Choosing among the T1 and T2′ conditions

Example 1: nitrosyl fluoride with its O–N bond stretched to 2.00 Å, in 6-31G

Nitrosyl fluoride (FNO, SMILES O=NF), with its O–N bond stretched from 1.14 to 2.00 Å. Its nuclei are fixed at these points, in Å:
O −0.661 −1.481 0
N 0.698 −0.014 0
F 0.045 1.327 0
We keep 18 electrons in 24 localized RHF/6-31G orbitals, and freeze 6 core electrons. Filled in Hartree–Fock: 1 = s(O), 2 = p(O), 3 = pz(O), 4 = s(N), 5 = p(N), 6 = σ(N–F), 7 = s(F), 8 = p(F), 9 = pz(F). Empty: 10 = p′(O), 11 = pz(N), 12 = σ*(N–F). Outer (empty, and beyond the valence shells): 13–16 = s, px, py, pz on O; 17–20 = s, px, py, pz on N; 21–24 = s, px, py, pz on F.

H is the Hamiltonian in these orbitals, defined by its integrals rounded to doubles, and E₀ is its lowest singlet energy, in this finite basis and not the continuum. Energies are in millihartree, measured from the Hartree–Fock energy, rounded to −228.29418 hartree. Hartree–Fock means the solution that our iterations reach, which need not be the lowest. Bounds are proved, rounding errors included, and other numbers are only computed. The bounds are rounded outwards, and the windows between them come from the printed numbers. A solve can stop short of its optimum, usually by under 0.1 millihartree, so two solves of the same program can differ slightly.

A lower bound L comes from a semidefinite program that writes H − L as a sum of squares, plus terms that vanish at this electron number and spin. The P, Q and G conditions supply the squares O†O in which O is a sum of terms a_p a_q (P), of terms a†_p a†_q (Q), or of terms a†_p a_q and a constant (G). The T2′ condition supplies (C + u)†(C + u) + (C + v)(C + v)†, whose three-body parts cancel. Here C is a sum of cubic terms a†_p a_q a_r, and u and v are sums of single annihilators. The T1 condition supplies C†C + CC† with C a sum of terms a_p a_q a_r. For a singlet, T1 and T2′ each split by the spin of C, into a doublet and a quartet part. The quartet part of T2′ has no u or v, so it is plain T2. The dual program minimizes the energy over one- and two-electron density matrices that give the vanishing terms a zero mean and no allowed square a negative one. No real state need have these relaxed density matrices. A square's mean is a quadratic form in its coefficients, so each condition says that this form's matrix has no negative eigenvalue. To write it, we normal-order the terms with respect to Hartree–Fock, and count distinct products of spin-orbital operators as orthonormal.

An upper bound comes from a trial state, for which we try two or more choices of orbitals and starting point, suggested by a rough solve with the whole T2′ doublet, and keep the most promising. Apart from the bound, we compute the state's second-order perturbation correction, from a random sample of its terms if there are too many to sum.

A selected-CI trial state of about 1 million determinants in localized orbitals gives E₀ ≤ −493.4, and second-order perturbation theory would lower its energy by 4.8. P, Q and G give E₀ ≥ −604.0, so the window between the bounds is 110.6 wide.

P, Q, G and the whole T2′ doublet give E₀ ≥ −508.1, a window of 14.7. With all of T1 and the T2 quartet as well, E₀ ≥ −506.9, a window of 13.5.

In full, the cubic conditions have 4600 rows (T1 doublet), 2024 rows (T1 quartet), 13824 rows (T2′ doublet) and 6624 rows (T2 quartet), one for each independent cubic term. We now start again without them, and add only some at a time, chosen by where their three orbital indices lie. Each round tries several additions, and keeps the one that gains most per new row. We stop after nine rounds, or sooner if we have fewer than four additions to try, or if what is left to gain is under 3% of the rise from our first bound to the whole T2′ doublet's. The sets of orbitals are these.
set | what it holds | orbitals
occupied | the filled orbitals | 1–9
valence | the valence orbitals | 1–12
F | the orbitals that involve F | 6–9, 12, 21–24
correlated | the orbitals whose occupation changes most in the trial state | 3–6, 8–12

Before trying a change, we find the lowest and the fifth-lowest eigenvalue of the enlarged matrix at the present relaxed density matrices, in thousandths. A negative eigenvalue is a violation, and any above −0.05 is shown as 0.

For each cubic condition we consider all its rows, those with a repeated index, and those with at least one, two or three indices in each set. A round's candidates are the ones that would add at least 20 rows and at least 25% to our cubic rows, with only one of each size for each condition. If there are more than nine, we make a quick estimate of the lowest eigenvalue with each, and try the six with the lowest ratio of that to √(new rows), and three others at random.

Round 1. We try 9 of the 31 candidates.
addition | new rows | lowest eigenvalue | fifth
(a) T1 doublet, all three indices in the correlated set | 240 | −20.2 | −6.9
(b) T1 doublet, all three indices in the valence set | 572 | −23.0 | −12.9
(c) T1 quartet, in full | 2024 | −7.1 | −3.9
(d) T2′ doublet, all three indices in the correlated set | 729 | −46.0 | −25.2
(e) T2′ doublet, at least two indices in the correlated set | 4374 | −65.6 | −37.0
(f) T2′ doublet, all three indices in the valence set | 1728 | −60.7 | −33.1
(g) T2′ doublet, at least two indices in the valence set | 6912 | −74.5 | −44.1
(h) T2 quartet, all three indices in the correlated set | 324 | −15.8 | −4.8
(i) T2 quartet, at least two indices in the correlated set | 2079 | −20.9 | −11.3
Gains (here and below, from the unrounded bounds), largest first: (g) 76.3, (e) 38.3, (f) 14.7, (d) 6.1, (i) 5.2, (c) 4.4, (b) 1.6, (h) 1.0, (a) 0.79.
We add (g), which gives E₀ ≥ −527.7, a window of 34.3.

Round 2, with 6912 rows of T2′ doublet. We try 9 of the 16 candidates.
addition | new rows | lowest eigenvalue | fifth
(a) T1 doublet, at least one index in the correlated set | 3480 | −4.0 | −2.6
(b) T1 doublet, at least two indices in the valence set | 2300 | −3.8 | −2.7
(c) T1 doublet, in full | 4600 | −4.2 | −3.2
(d) T1 quartet, in full | 2024 | −0.8 | −0.4
(e) T2′ doublet, at least one index in the correlated set | 3888 | −4.7 | −3.5
(f) T2′ doublet, at least one index in the valence set | 5184 | −5.6 | −4.1
(g) T2′ doublet, at least two indices in the F set | 1984 | −3.5 | −1.9
(h) T2′ doublet, in full | 6912 | −5.8 | −4.3
(i) T2 quartet, at least two indices in the valence set | 3312 | −1.9 | 0
Gains, largest first: (h) 19.7, (f) 18.9, (e) 15.6, (g) 8.0, (c) 3.2, (a) 1.9, (b) 1.3, (i) 1.2, (d) 0.33.
We add (g), which gives E₀ ≥ −519.7, a window of 26.3.

Round 3, with 8896 rows of T2′ doublet. We try 9 of the 12 candidates.
addition | new rows | lowest eigenvalue | fifth
(a) T1 doublet, at least one index in the correlated set | 3480 | −3.9 | −2.6
(b) T1 doublet, at least two indices in the valence set | 2300 | −3.9 | −2.6
(c) T1 doublet, at least one index in the valence set | 4028 | −4.2 | −3.0
(d) T2′ doublet, at least one index in the correlated set | 2688 | −3.9 | −2.4
(e) T2′ doublet, at least one index in the valence set | 3648 | −5.2 | −2.9
(f) T2′ doublet, at least one index in the F set | 3072 | −1.2 | −0.6
(g) T2′ doublet, in full | 4928 | −5.4 | −2.9
(h) T2 quartet, at least one index in the correlated set | 5049 | −0.7 | 0
(i) T2 quartet, in full | 6624 | −2.0 | −0.3
Gains, largest first: (g) 11.5, (e) 11.0, (d) 8.8, (c) 2.1, (f) 2.1, (a) 1.4, (b) 1.0, (i) 0.81, (h) 0.03.
We add (d), which gives E₀ ≥ −510.9, a window of 17.5.

Round 4, with 11584 rows of T2′ doublet.
addition | new rows | lowest eigenvalue | fifth
(a) T1 doublet, at least one index in the correlated set | 3480 | −3.1 | −1.3
(b) T1 doublet, at least one index in the valence set | 4028 | −3.8 | −2.1
(c) T1 doublet, in full | 4600 | −3.9 | −2.2
(d) T2 quartet, at least one index in the correlated set | 5049 | 0 | 0
(e) T2 quartet, at least two indices in the valence set | 3312 | 0 | 0
(f) T2 quartet, at least one index in the valence set | 5832 | 0 | 0
(g) T2 quartet, in full | 6624 | 0 | 0
Gains, largest first: (c) 1.6, (b) 1.4, (a) 0.62, (d) 0.00, (e) 0.00, (f) 0.00, (g) 0.00.
We add (c), which gives E₀ ≥ −509.3, a window of 15.9.

Example 2: dinitrogen tetroxide with its N2–N4 bond stretched to 3.55 Å, in the valence orbitals of 6-31G

The definitions and methods carry over from above, with every symbol now referring to this example.

Dinitrogen tetroxide (N₂O₄, SMILES O=[N+]([O-])[N+](=O)[O-], with its heavy atoms numbered from the left), with its N2–N4 bond stretched from 1.71 to 3.55 Å. Its nuclei are fixed at these points, in Å:
O1 0 −1.093 −2.21
N2 0 0 −1.775
O3 0 1.093 −2.21
N4 0 0 1.775
O5 0 1.093 2.21
O6 0 −1.093 2.21
We keep 34 electrons in 24 localized RHF/6-31G valence orbitals, freeze 12 core electrons and leave out everything beyond the span of the intrinsic atomic orbitals (built on a minimal ANO-RCC basis). Filled in Hartree–Fock: 1 = s(O1), 2 = p(O1), 3 = σ(O1–N2), 4 = πx(O1–N2), 5 = σ(N2–O3), 6 = πx(N2–O3), 7 = σ(N2–N4), 8 = s(O3), 9 = p(O3), 10 = σ(N4–O5), 11 = πx(N4–O5), 12 = σ(N4–O6), 13 = πx(N4–O6), 14 = s(O5), 15 = p(O5), 16 = s(O6), 17 = p(O6). Empty: 18 = σ*(O1–N2), 19 = πx*(O1–N2–O3), 20 = p(O1) − sp(N2) + p(O3) + sp(N4) + p(O5) + p(O6), 21 = σ*(N2–O3), 22 = σ*(N4–O5), 23 = πx*(O5–N4–O6), 24 = σ*(N4–O6).

Energies are in millihartree, measured from the Hartree–Fock energy, rounded to −407.62784 hartree.

A selected-CI trial state of about 2 million determinants in natural orbitals gives E₀ ≤ −541.0, and second-order perturbation theory would lower its energy by 5.6. P and G alone give E₀ ≥ −836.1, so the window between the bounds is 295.1 wide.

P, Q, G and the whole T2′ doublet give E₀ ≥ −553.2, a window of 12.2. All of T1 and the T2 quartet add less than 0.1 to that.

In full, the cubic conditions have 4600 rows (T1 doublet), 2024 rows (T1 quartet), 13824 rows (T2′ doublet) and 6624 rows (T2 quartet), one for each independent cubic term. The sets of orbitals are these.
set | what it holds | orbitals
occupied | the filled orbitals | 1–17
empty | the empty orbitals | 18–24
π | the π bonds and antibonds | 4, 6, 11, 13, 19, 23
correlated | the orbitals whose occupation changes most in the trial state | 2, 7, 9, 10, 12, 15, 17, 19, 20, 23

We also try Q in every round until we add it.

Round 1. We try Q and 9 of the 55 candidates.
addition | new rows | lowest eigenvalue | fifth
(a) Q, in full | 576 | −232.2 | −72.9
(b) T1 doublet, at least one index in the empty set | 2968 | −218.0 | −209.5
(c) T1 doublet, a repeated index | 552 | −186.8 | −119.3
(d) T2′ doublet, all three indices in the π set | 216 | −101.8 | −59.5
(e) T2′ doublet, all three indices in the correlated set | 1000 | −181.5 | −148.2
(f) T2′ doublet, a repeated index | 1680 | −228.8 | −205.7
(g) T2 quartet, all three indices in the π set | 90 | −65.2 | −30.7
(h) T2 quartet, at least two indices in the correlated set | 2480 | −82.2 | −52.0
(i) T2 quartet, at least one index in the correlated set | 5350 | −87.3 | −63.5
(j) T2 quartet, in full | 6624 | −87.6 | −64.7
Gains (here and below, from the unrounded bounds), largest first: (a) 206, (j) 130, (b) 115, (f) 113, (i) 107, (h) 48.6, (e) 26.6, (c) 20.1, (d) 10.2, (g) 8.1.
We add (a), which gives E₀ ≥ −629.9, a window of 88.9.

Round 2, with 576 rows of Q. We try 9 of the 55 candidates.
addition | new rows | lowest eigenvalue | fifth
(a) T2′ doublet, at least one index in the empty set | 8911 | −32.9 | −20.8
(b) T2′ doublet, at least two indices in the π set | 2160 | −14.0 | −8.7
(c) T2′ doublet, at least one index in the π set | 7992 | −37.8 | −21.4
(d) T2′ doublet, all three indices in the correlated set | 1000 | −2.4 | −1.1
(e) T2′ doublet, at least two indices in the correlated set | 5200 | −22.2 | −15.1
(f) T2′ doublet, at least one index in the correlated set | 11080 | −35.5 | −23.1
(g) T2′ doublet, in full | 13824 | −37.8 | −25.4
(h) T2 quartet, at least one index in the empty set | 4312 | −8.3 | −6.9
(i) T2 quartet, at least one index in the π set | 3870 | −9.7 | −7.8
Gains, largest first: (g) 76.3, (a) 65.5, (f) 54.3, (c) 39.7, (h) 21.1, (i) 20.4, (e) 14.8, (b) 7.5, (d) 0.02.
We add (a), which gives E₀ ≥ −564.4, a window of 23.4.

Round 3, with 576 rows of Q and 8911 rows of T2′ doublet. We try 9 of the 17 candidates.
addition | new rows | lowest eigenvalue | fifth
(a) T1 doublet, at least one index in the occupied set | 4488 | 0 | 0
(b) T1 doublet, at least one index in the empty set | 2968 | 0 | 0
(c) T1 doublet, in full | 4600 | 0 | 0
(d) T2′ doublet, in full | 4913 | −4.7 | −3.3
(e) T2′ doublet, at least one index in the π set | 2716 | −3.5 | −2.8
(f) T2′ doublet, at least one index in the correlated set | 3913 | −4.5 | −2.9
(g) T2 quartet, at least one index in the occupied set | 6477 | −1.3 | −0.1
(h) T2 quartet, at least one index in the correlated set | 5350 | −1.7 | 0
(i) T2 quartet, in full | 6624 | −1.8 | −0.1
Gains, largest first: (d) 10.9, (f) 9.0, (e) 5.2, (b) 0.02, (c) 0.02, (g) 0.02, (h) 0.02, (i) 0.02, (a) 0.01.
We add (f), which gives E₀ ≥ −555.4, a window of 14.4.

Example 3: the azide ion, in 6-31G

The definitions and methods carry over from above, with every symbol now referring to this example.

The azide ion (N₃⁻, SMILES [N-]=[N+]=[N-], with its heavy atoms numbered from the left). Its nuclei are fixed at these points, in Å:
N1 0 0 1.159
N2 0 0 0
N3 0 0 −1.159
We keep 16 electrons in 24 localized RHF/6-31G orbitals, and freeze 6 core electrons. Filled in Hartree–Fock: 1 = sp(N1), 2 = σ(N1–N2), 3 = πx(N1–N2), 4 = πy(N1–N2), 5 = σ(N2–N3), 6 = πx(N2–N3), 7 = πy(N2–N3), 8 = sp(N3). Empty: 9 = σ*(N1–N2), 10 = πx*(N1–N2–N3), 11 = πy*(N1–N2–N3), 12 = σ*(N2–N3). Outer (empty, and beyond the valence shells): 13–16 = s, px, py, pz on N1; 17–20 = s, px, py, pz on N2; 21–24 = s, px, py, pz on N3.

Energies are in millihartree, measured from the Hartree–Fock energy, rounded to −163.15561 hartree.

A selected-CI trial state of about 2 million determinants in natural orbitals gives E₀ ≤ −372.2, and second-order perturbation theory would lower its energy by 1.5. P, Q and G give E₀ ≥ −472.6, so the window between the bounds is 100.4 wide.

P, Q, G and the whole T2′ doublet give E₀ ≥ −377.4, a window of 5.2. All of T1 and the T2 quartet add less than 0.1 to that.

In full, the cubic conditions have 4600 rows (T1 doublet), 2024 rows (T1 quartet), 13824 rows (T2′ doublet) and 6624 rows (T2 quartet), one for each independent cubic term. The sets of orbitals are these.
set | what it holds | orbitals
occupied | the filled orbitals | 1–8
N3 | the orbitals that involve N3 | 5–8, 10–12, 21–24
valence | the valence orbitals | 1–12

Round 1. We try 9 of the 43 candidates.
addition | new rows | lowest eigenvalue | fifth
(a) T1 doublet, at least two indices in the N3 set | 2013 | −7.8 | −5.9
(b) T2′ doublet, at least two indices in the occupied set | 3584 | −30.8 | −15.4
(c) T2′ doublet, at least one index in the occupied set | 9728 | −34.9 | −30.2
(d) T2′ doublet, all three indices in the N3 set | 1331 | −12.6 | −8.3
(e) T2′ doublet, all three indices in the valence set | 1728 | −26.8 | −19.7
(f) T2′ doublet, at least two indices in the valence set | 6912 | −35.1 | −26.2
(g) T2 quartet, at least two indices in the N3 set | 2893 | −9.6 | −7.4
(h) T2 quartet, all three indices in the valence set | 792 | −9.9 | −8.0
(i) T2 quartet, at least two indices in the valence set | 3312 | −13.1 | −11.5
Gains (here and below, from the unrounded bounds), largest first: (c) 89.7, (f) 75.9, (b) 44.0, (e) 21.4, (i) 20.1, (g) 12.1, (d) 9.8, (a) 8.0, (h) 6.6.
We add (e), which gives E₀ ≥ −451.1, a window of 78.9.

Round 2, with 1728 rows of T2′ doublet. We try 9 of the 36 candidates.
addition | new rows | lowest eigenvalue | fifth
(a) T1 doublet, in full | 4600 | −4.9 | −3.6
(b) T2′ doublet, at least two indices in the occupied set | 2304 | −9.5 | −5.9
(c) T2′ doublet, at least one index in the occupied set | 8064 | −18.7 | −14.1
(d) T2′ doublet, all three indices in the N3 set | 988 | −11.4 | −5.9
(e) T2′ doublet, at least two indices in the N3 set | 4972 | −15.7 | −9.8
(f) T2′ doublet, at least two indices in the valence set | 5184 | −13.0 | −10.9
(g) T2′ doublet, at least one index in the valence set | 10368 | −19.4 | −15.4
(h) T2 quartet, a repeated index | 552 | −0.4 | 0
(i) T2 quartet, in full | 6624 | −4.5 | −4.1
Gains, largest first: (g) 73.4, (c) 69.3, (f) 54.5, (e) 35.2, (b) 31.0, (i) 18.1, (d) 14.7, (a) 13.1, (h) 0.02.
We add (d), which gives E₀ ≥ −436.4, a window of 64.2.

Round 3, with 2716 rows of T2′ doublet. We try 9 of the 29 candidates.
addition | new rows | lowest eigenvalue | fifth
(a) T1 doublet, at least two indices in the occupied set | 1192 | −0.6 | −0.1
(b) T1 doublet, at least two indices in the N3 set | 2013 | −1.4 | −1.1
(c) T2′ doublet, at least two indices in the occupied set | 2112 | −7.3 | −4.5
(d) T2′ doublet, at least one index in the occupied set | 7392 | −15.3 | −9.7
(e) T2′ doublet, at least one index in the N3 set | 9036 | −10.4 | −8.7
(f) T2′ doublet, at least two indices in the valence set | 4596 | −9.5 | −8.5
(g) T2′ doublet, at least one index in the valence set | 9444 | −15.9 | −11.6
(h) T2′ doublet, a repeated index | 1064 | −4.8 | −3.8
(i) T2′ doublet, in full | 11108 | −16.0 | −11.8
Gains, largest first: (i) 59.0, (g) 58.7, (d) 55.8, (f) 45.4, (e) 39.5, (c) 27.1, (h) 15.4, (b) 0.67, (a) 0.01.
We add (h), which gives E₀ ≥ −421.0, a window of 48.8.

Round 4, with 3780 rows of T2′ doublet. We try 9 of the 26 candidates.
addition | new rows | lowest eigenvalue | fifth
(a) T1 doublet, at least two indices in the occupied set | 1192 | −0.3 | 0
(b) T1 doublet, at least one index in the valence set | 4028 | −2.5 | −1.9
(c) T2′ doublet, at least two indices in the occupied set | 1872 | −3.8 | −3.1
(d) T2′ doublet, at least one index in the occupied set | 6912 | −8.6 | −7.0
(e) T2′ doublet, at least one index in the N3 set | 8388 | −6.3 | −5.8
(f) T2′ doublet, at least two indices in the valence set | 4248 | −6.7 | −5.1
(g) T2′ doublet, at least one index in the valence set | 8748 | −9.3 | −7.8
(h) T2′ doublet, in full | 10044 | −9.4 | −8.0
(i) T2 quartet, at least two indices in the valence set | 3312 | −1.6 | −0.6
Gains, largest first: (h) 43.6, (g) 43.5, (d) 41.6, (f) 37.0, (e) 30.9, (c) 19.9, (b) 2.8, (i) 0.38, (a) 0.00.
We add (c), which gives E₀ ≥ −401.1, a window of 28.9.

Round 5, with 5652 rows of T2′ doublet. We try 9 of the 23 candidates.
addition | new rows | lowest eigenvalue | fifth
(a) T1 doublet, at least one index in the N3 set | 3872 | −0.7 | −0.3
(b) T1 quartet, at least one index in the occupied set | 1464 | −1.1 | −0.3
(c) T2′ doublet, at least one index in the occupied set | 5040 | −4.6 | −3.5
(d) T2′ doublet, at least two indices in the N3 set | 2988 | −2.3 | −1.3
(e) T2′ doublet, at least one index in the N3 set | 6804 | −3.8 | −3.2
(f) T2′ doublet, at least two indices in the valence set | 2376 | −3.0 | −2.6
(g) T2′ doublet, at least one index in the valence set | 6876 | −5.8 | −3.8
(h) T2′ doublet, in full | 8172 | −5.9 | −3.9
(i) T2 quartet, in full | 6624 | −1.2 | −0.4
Gains, largest first: (h) 23.6, (g) 23.5, (c) 21.6, (e) 18.6, (f) 17.0, (d) 8.5, (i) 0.47, (b) 0.39, (a) 0.28.
We add (f), which gives E₀ ≥ −384.0, a window of 11.8.

Round 6, with 8028 rows of T2′ doublet. We try 9 of the 17 candidates.
addition | new rows | lowest eigenvalue | fifth
(a) T1 doublet, at least one index in the N3 set | 3872 | −0.5 | −0.1
(b) T1 doublet, at least one index in the valence set | 4028 | −0.9 | −0.3
(c) T1 doublet, in full | 4600 | −1.1 | −0.4
(d) T2′ doublet, at least one index in the occupied set | 3024 | −1.6 | −0.9
(e) T2′ doublet, at least one index in the N3 set | 4620 | −1.0 | −0.6
(f) T2′ doublet, at least one index in the valence set | 4500 | −1.8 | −1.0
(g) T2′ doublet, in full | 5796 | −2.1 | −1.0
(h) T2 quartet, at least two indices in the N3 set | 2893 | 0 | 0
(i) T2 quartet, at least two indices in the valence set | 3312 | 0 | 0
Gains, largest first: (g) 6.6, (f) 6.5, (d) 5.8, (e) 3.6, (c) 0.44, (b) 0.28, (a) 0.01, (h) 0.00, (i) 0.00.
We add (d), which gives E₀ ≥ −378.3, a window of 6.1.

Example 4: trans-diazene with its N3–H4 bond stretched to 1.75 Å, in 6-31G

The definitions and methods carry over from above, with every symbol now referring to this example.

trans-diazene (H₂N₂, SMILES [H]/N=N/[H], with its heavy atoms numbered from the left), with its N3–H4 bond stretched from 1.04 to 1.75 Å. Its nuclei are fixed at these points, in Å:
H1 −0.627 −1.265 0
N2 0.174 −0.609 0
N3 −0.243 0.553 0
H4 1.111 1.661 0
We keep 12 electrons in 20 localized RHF/6-31G orbitals, and freeze 4 core electrons. Filled in Hartree–Fock: 1 = σ(H1–N2), 2 = sp(N2), 3 = σ(N2–N3), 4 = πz(N2–N3), 5 = sp(N3), 6 = σ(N3–H4). Empty: 7 = σ*(H1–N2), 8 = σ*(N2–N3), 9 = πz*(N2–N3), 10 = σ*(N3–H4). Outer (empty, and beyond the valence shells): 11 = s on H1; 12–15 = s, px, py, pz on N2; 16–19 = s, px, py, pz on N3; 20 = s on H4.

Energies are in millihartree, measured from the Hartree–Fock energy, rounded to −109.80788 hartree.

A selected-CI trial state of about 500,000 determinants in localized orbitals gives E₀ ≤ −297.8, and second-order perturbation theory would lower its energy by 1.1. P, Q and G give E₀ ≥ −370.9, so the window between the bounds is 73.1 wide.

P, Q, G and the whole T2′ doublet give E₀ ≥ −302.0, a window of 4.2. All of T1 and the T2 quartet add less than 0.1 to that.

In full, the cubic conditions have 2660 rows (T1 doublet), 1140 rows (T1 quartet), 8000 rows (T2′ doublet) and 3800 rows (T2 quartet), one for each independent cubic term. The sets of orbitals are these.
set | what it holds | orbitals
occupied | the filled orbitals | 1–6
valence | the valence orbitals | 1–10
π | the π bonds and antibonds | 4, 9
correlated | the orbitals whose occupation changes most in the trial state | 1, 2, 4–6, 9, 10

Round 1. We try 9 of the 50 candidates.
addition | new rows | lowest eigenvalue | fifth
(a) T1 doublet, at least two indices in the valence set | 1330 | −14.3 | −10.3
(b) T1 doublet, all three indices in the correlated set | 112 | −9.3 | −1.8
(c) T1 quartet, at least two indices in the occupied set | 230 | −8.2 | −2.2
(d) T1 quartet, all three indices in the valence set | 120 | −7.8 | −3.0
(e) T1 quartet, at least two indices in the valence set | 570 | −8.8 | −4.6
(f) T1 quartet, all three indices in the correlated set | 35 | −5.5 | 0
(g) T2′ doublet, all three indices in the valence set | 1000 | −29.6 | −20.3
(h) T2′ doublet, all three indices in the correlated set | 343 | −19.1 | −13.2
(i) T2 quartet, all three indices in the correlated set | 147 | −8.7 | −5.8
Gains (here and below, from the unrounded bounds), largest first: (g) 19.8, (a) 14.5, (e) 4.4, (h) 2.9, (d) 1.3, (c) 1.2, (i) 1.2, (b) 0.50, (f) 0.16.
We add (g), which gives E₀ ≥ −351.0, a window of 53.2.

Round 2, with 1000 rows of T2′ doublet. We try 9 of the 36 candidates.
addition | new rows | lowest eigenvalue | fifth
(a) T1 doublet, at least one index in the occupied set | 1750 | −3.6 | −2.7
(b) T2′ doublet, at least one index in the occupied set | 4320 | −16.8 | −11.0
(c) T2′ doublet, at least two indices in the valence set | 3000 | −12.2 | −9.0
(d) T2′ doublet, at least one index in the valence set | 6000 | −17.8 | −11.8
(e) T2′ doublet, at least one index in the π set | 1680 | −10.7 | −5.7
(f) T2′ doublet, at least one index in the correlated set | 4830 | −16.5 | −11.1
(g) T2′ doublet, a repeated index | 880 | −5.4 | −3.9
(h) T2′ doublet, in full | 7000 | −17.9 | −12.0
(i) T2 quartet, all three indices in the valence set | 450 | −0.4 | 0
Gains, largest first: (h) 49.0, (d) 48.8, (b) 45.4, (f) 45.1, (c) 38.9, (e) 18.0, (g) 15.7, (a) 1.9, (i) 0.00.
We add (g), which gives E₀ ≥ −335.3, a window of 37.5.

Round 3, with 1880 rows of T2′ doublet. We try 9 of the 29 candidates.
addition | new rows | lowest eigenvalue | fifth
(a) T2′ doublet, at least one index in the occupied set | 3960 | −8.9 | −6.2
(b) T2′ doublet, at least two indices in the valence set | 2700 | −6.7 | −5.6
(c) T2′ doublet, at least one index in the valence set | 5400 | −9.7 | −7.1
(d) T2′ doublet, at least one index in the π set | 1560 | −5.9 | −3.8
(e) T2′ doublet, at least two indices in the correlated set | 1260 | −4.8 | −2.9
(f) T2′ doublet, at least one index in the correlated set | 4410 | −8.9 | −6.8
(g) T2′ doublet, in full | 6120 | −9.7 | −7.2
(h) T2 quartet, at least two indices in the occupied set | 804 | −0.3 | 0
(i) T2 quartet, in full | 3800 | −1.5 | −1.2
Gains, largest first: (g) 33.3, (c) 33.2, (f) 31.6, (a) 31.2, (b) 28.9, (e) 15.8, (d) 14.3, (i) 3.0, (h) 0.00.
We add (e), which gives E₀ ≥ −319.5, a window of 21.7.

Round 4, with 3140 rows of T2′ doublet. We try 9 of the 22 candidates.
addition | new rows | lowest eigenvalue | fifth
(a) T1 doublet, at least one index in the occupied set | 1750 | −0.4 | 0
(b) T1 doublet, at least two indices in the valence set | 1330 | −0.9 | −0.5
(c) T1 doublet, at least one index in the valence set | 2330 | −1.6 | −1.1
(d) T2′ doublet, at least one index in the occupied set | 2760 | −5.0 | −2.5
(e) T2′ doublet, at least two indices in the valence set | 1440 | −3.3 | −1.8
(f) T2′ doublet, at least one index in the valence set | 4140 | −5.7 | −3.1
(g) T2′ doublet, at least one index in the π set | 900 | −1.9 | −1.2
(h) T2′ doublet, at least one index in the correlated set | 3150 | −5.0 | −2.5
(i) T2′ doublet, in full | 4860 | −5.7 | −3.1
Gains, largest first: (f) 17.5, (i) 17.5, (d) 16.0, (h) 15.9, (e) 13.1, (g) 5.2, (c) 1.0, (b) 0.26, (a) 0.00.
We add (e), which gives E₀ ≥ −306.4, a window of 8.6.

Round 5, with 4580 rows of T2′ doublet. We try 9 of the 14 candidates.
addition | new rows | lowest eigenvalue | fifth
(a) T1 doublet, at least one index in the occupied set | 1750 | 0 | 0
(b) T1 doublet, at least one index in the valence set | 2330 | −1.1 | −0.2
(c) T1 doublet, in full | 2660 | −1.2 | −0.4
(d) T2′ doublet, at least one index in the occupied set | 1620 | −1.5 | −0.9
(e) T2′ doublet, at least one index in the valence set | 2700 | −1.7 | −1.0
(f) T2′ doublet, at least one index in the correlated set | 1890 | −1.5 | −0.7
(g) T2′ doublet, in full | 3420 | −1.8 | −1.0
(h) T2 quartet, at least two indices in the valence set | 1900 | 0 | 0
(i) T2 quartet, at least one index in the correlated set | 2786 | 0 | 0
Gains, largest first: (e) 4.3, (g) 4.3, (d) 3.7, (f) 3.7, (c) 0.44, (b) 0.34, (a) 0.00, (h) 0.00, (i) 0.00.
We add (d), which gives E₀ ≥ −302.7, a window of 4.9.